Barta's bound for the XXZ model on an 11-site fragment of the square lattice

For 11 spins 1/2, H = Σ (SᵢˣSⱼˣ + SᵢʸSⱼʸ + 0.5 SᵢᶻSⱼᶻ) over 13 bonds: 1–4, 2–3, 3–4, 3–6, 4–5, 4–7, 5–8, 6–7, 7–8, 8–9, 8–10, 9–11, 10–11. Bound the lowest energy E with total Sᶻ = 1/2, and the step from E to the lowest energy with Sᶻ = 3/2.

Bounds are rounded outwards (lower ones down, upper ones up) unless marked “about”, and the stars' minima are rounded down. Errors and the step's range come from the printed bounds.

Rotating the sublattice {2,4,6,8,11} by π about z (Marshall) makes every exchange element −1/2, so E ≥ min Hψ/ψ for any ψ > 0 on the 462 configurations with 5 spins down. If a counts antiparallel bonds, ψ = 1 has Hψ/ψ = 1.625 − 0.75a. As a is at most 13 and averages 13×2×5×6/(11×10) = 78/11, −8.125 ≤ E ≤ −3.693.

Take ψ = tᵃ with t = 1.25. Exchanging an antiparallel bond's spins adds −½t^(the change in a) to the diagonal energy. The worst configuration at each a:
a | configurations | down spins of the worst | Hψ/ψ
13 | 1 | {2,4,6,8,11} | −1.625 − ½(3t⁻² + 3t⁻³ + 4t⁻⁴ + 3t⁻⁵) ≥ −4.664
12 | 1 | {3,5,7,9,10} | −1.375 − ½(4t⁻² + 4t⁻³ + 3t⁻⁴ + t⁻⁵) ≥ −4.458
11 | 10 | {1,3,7,8,11} | −1.125 − ½(1 + 3t⁻¹ + 5t⁻² + 2t⁻³) ≥ −4.937
10 | 22 | {3,4,7,9,10} | −0.875 − ½(t² + t + 1 + 3t⁻¹ + 4t⁻²) ≥ −5.262
9 | 48 | {3,4,5,9,10} | −0.625 − ½(t³ + 2t + 2 + 4t⁻²) ≥ −5.132
8 | 97 | {3,4,7,9,11} | −0.375 − ½(3t² + 2t + 1 + 2t⁻¹) ≥ −5.269
7 | 111 | {3,4,5,9,11} | −0.125 − ½(t³ + 3t² + 2t + 1) ≥ −5.196
6 | 105 | {2,6,7,8,9} | 0.125 − ½(t⁵ + 3t² + t + 1) ≥ −4.870
5 | 47 | {5…9} | 0.375 − ½(t⁴ + 2t³ + 2t²) ≥ −4.362
4 | 12 | {2,3,6,9,11} | 0.625 − ½(t⁵ + t⁴ + t³ + t²) ≥ −3.880
3 | 7 | {1…5} | 0.875 − ½(t⁵ + t⁴ + t³) ≥ −2.849
2 | 1 | {5,8,9,10,11} | 1.125 − ½(t⁵ + t⁴) ≥ −1.622
So E ≥ −5.269. Raising t worsens the row a = 8, and lowering it a = 10. Numerically, those values of a hold 23% and 17% of the true state's weight.

For comparison, a star of d bonds with Sᶻ = m has its lowest level at −Δ/4 − ½√((d+1)²/4 + (Δ² − 1)m²) if |m| ≤ (d − 1)/2, where Δ = 0.5 is the zz coupling. Its polarized states, at Δd/4, lie higher. H is the sum of the stars of 1, 2 and 4 bonds around {2,4,6,8,11}, with the minima −0.125 − 2/4, −0.125 − ½√(1.5² − 0.75×0.5²) and −0.125 − ½√(2.5² − 0.75×0.5²), so E ≥ −0.625 − 2×0.844 − 2×1.357 = −5.027.

The eigenvector certifies −4.46632 ≤ E ≤ −4.46631. Barta's and Rayleigh's bounds, each optimized, with parameters counted after symmetry and errors relative to that upper end:
  tᵃ (1 parameter): −5.264 (18%) and −4.287 (4.0%)
  a factor per bond and site (20 parameters, 0.1 s): −4.796 (7.4%) and −4.373 (2.1%)
  + pairs at distance 2 (35 parameters, 0.2 s): −4.614 (3.3%) and −4.451 (0.34%)
  + all pairs (45 parameters, 0.4 s): −4.576 (2.5%) and −4.4571 (0.21%)
Rayleigh's best t is about 1.313, and at its unrounded value Barta's bound is about −5.7.

With 4 spins down, such functions give [−4.259, −4.1481]. So by them alone the step lies between −4.259 + 4.4571 = 0.1981 and −4.1481 + 4.576 = 0.4279. That sector's eigenvector certifies [−4.15233, −4.15232], and the two eigenvectors narrow the difference to [0.31398, 0.314].